Extended Bose–Hubbard model on the two-leg ladder at filling 1/2

Each site of the infinite two-leg ladder holds any number of bosons, n = b†b. A site has 2 leg bonds and 1 rung bond.
H = −Σ_leg K_ij − Σ_rung K_ij + 3 Σ_leg n_i n_j + 3 Σ_rung n_i n_j + Σ u_i, with K_ij = b_i†b_j + h.c. and u = 4n(n − 1).
Bound e, the lowest energy per site at mean density ⟨n⟩ = 1/2.

Bounds and percentage ranges are rounded outwards (lower ends down, upper ends up). Gaps and other percentages come from the printed numbers.

Anderson's bound writes H as a sum of overlapping cluster Hamiltonians h, each at least its lowest level. Single bonds need no chemical potential here. Each h conserves N = Σ n, so small N can be diagonalized (levels at or near the minimum are rounded down, to certified floors). For the tail of large N, h is bounded by a sum of one-site floors, since ±K_ij ≤ n_i + n_j, and n_i n_j ≥ 0.
A leg bond has h = −K₁₂ + 3n₁n₂ + (1/3)(u₁ + u₂). On |1, 1⟩, |2, 0⟩ (symmetrized) it is [3, −2; −2, 8/3]. For N = 0…2 the lowest levels are 0, −1.0001, 0.826. For whole n the floor is (4/3)n² − (7/3)n ≥ 2n − 10/3 on each end, so h ≥ 2N − 20/3, which is at least −0.6667 from N = 3 on.
A rung bond has the same h as a leg bond.
So e ≥ −1.0001 + 1/2 × (−1.0001) ≥ −1.501.

For the star of bonds around a site, let h be 0.74u − 1.35n at the centre, plus the mean of 0.17u − 0.87n − K + 3n n_centre over its 2 leg neighbours, plus 0.09u − 0.44n − 0.5K + 1.5n n_centre for its rung neighbour. For N = 0…5 the lowest levels are 0, −1.872, −1.8748, −1.866, −1.708, −1.368, and none is below −0.906 from there to N = 12. For whole n the floor is 2.96n² − 5.81n ≥ 1.3n − 4.15 on the centre, 0.34n² − 1.275n ≥ 1.3n − 4.86 on each of 2 tips and 0.36n² − 1.3n ≥ 1.3n − 4.64 on one tip, so h ≥ 1.3N − 18.51, which is at least −1.61 from N = 13 on. The stars add up to H with u replaced by u − 2.66n, so e ≥ 1.33 − 1.8748 ≥ −0.545.

Trial states bound e from above. The best Gutzwiller product of one-site states that was found has probabilities P(0), P(1), … ≈ 0.972, 0.028, <0.001, … with |⟨b⟩| = 0.17 on 2 of 4 sites, and 0.042, 0.945, 0.013, <0.001, … with |⟨b⟩| = 0.36 on 2 of 4 sites. From its unrounded amplitudes, on-site energy 0.0549, neighbours' interaction 0.1233 and hopping −0.1806 give e ≤ −0.002. Products of clusters of 2 sites, holding 1/2 of the leg bonds, give −0.087. Matrix-product states of bond dimension 2, 4, 8 and 12 give −0.187, −0.343, −0.379 and −0.384.

In the table, a cluster's bonds first have equal weights within a class, each with its share of its ends. Then each u, n, K_ij and n_i n_j gets its own weight. The chemical potential is optimized for every entry. Sectors up to the listed N are certified one by one, on symmetric states, which hold the lowest level by Perron–Frobenius. A double star is a bond and every bond that touches it. 'With all neighbours' adds every adjacent site, and all bonds among them. A ball of radius 2 has the sites within two steps of one, and their bonds. An asterisk means that the tail's floor is reached, so a higher N could do better. Gaps from the reweighted bounds to −0.384 are relative to T = 1.05, the size of the hopping energy in the matrix-product state.
clusters | sites | N ≤ | states in the largest sector | e ≥ (equal) | e ≥ (reweighted) | gap | seconds
bonds | 2, 2 | 24 | 13 | −1.501 | −1.501 | 106% | 0.2
stars | 4 | 12 | 252 | −0.577 | −0.545 | 15% | 0.8
4-rings | 4 | 6 | 24 | −0.852 | −0.852 | 45% | 0.03
double stars | 6, 6 | 18 | 16852 | −0.569 | −0.512 | 12% | 10
two 4-rings on one bond | 6 | 18 | 8536 | −0.585 | −0.513 | 12% | 3
bonds with all neighbours | 6, 6 | 18 | 16852 | −0.597 | −0.512 | 12% | 13
balls of radius 2 | 8 | 17 | 173547 | −0.478 | −0.445* | 5.8% | 180
4-rings with all neighbours | 8 | 17 | 86526 | −0.526* | −0.457* | 7.0% | 31

For the balls of radius 2, leaving the weights of n, of u or of the bonds unoptimized gives −0.446, −0.457 or −0.473. With all weights free, also making equivalent sites agree on every P(n) up to n = 4 gives −0.438. Thus −0.438 ≤ e ≤ −0.384, and the Gutzwiller bound is too high by 36% to 42% of T.

With the hopping scaled by s, using reweighted stars:
s | e ≥ | Gutzwiller e ≤ | its largest |⟨b⟩|
1/4 | −0.032 | 0.001 | 0
1/2 | −0.127 | 0.001 | 0
3/4 | −0.287 | 0.001 | 0
5/4 | −0.904 | −0.216 | 0.66
3/2 | −1.267 | −0.545 | 0.67
2 | −2.001 | −1.229 | 0.68
As e is concave in s, the true hopping energy at s = 1 is at least (−2.001 + 0.384)/1 = −1.617 and at most (−0.384 + 0.127)/0.5 = −0.514.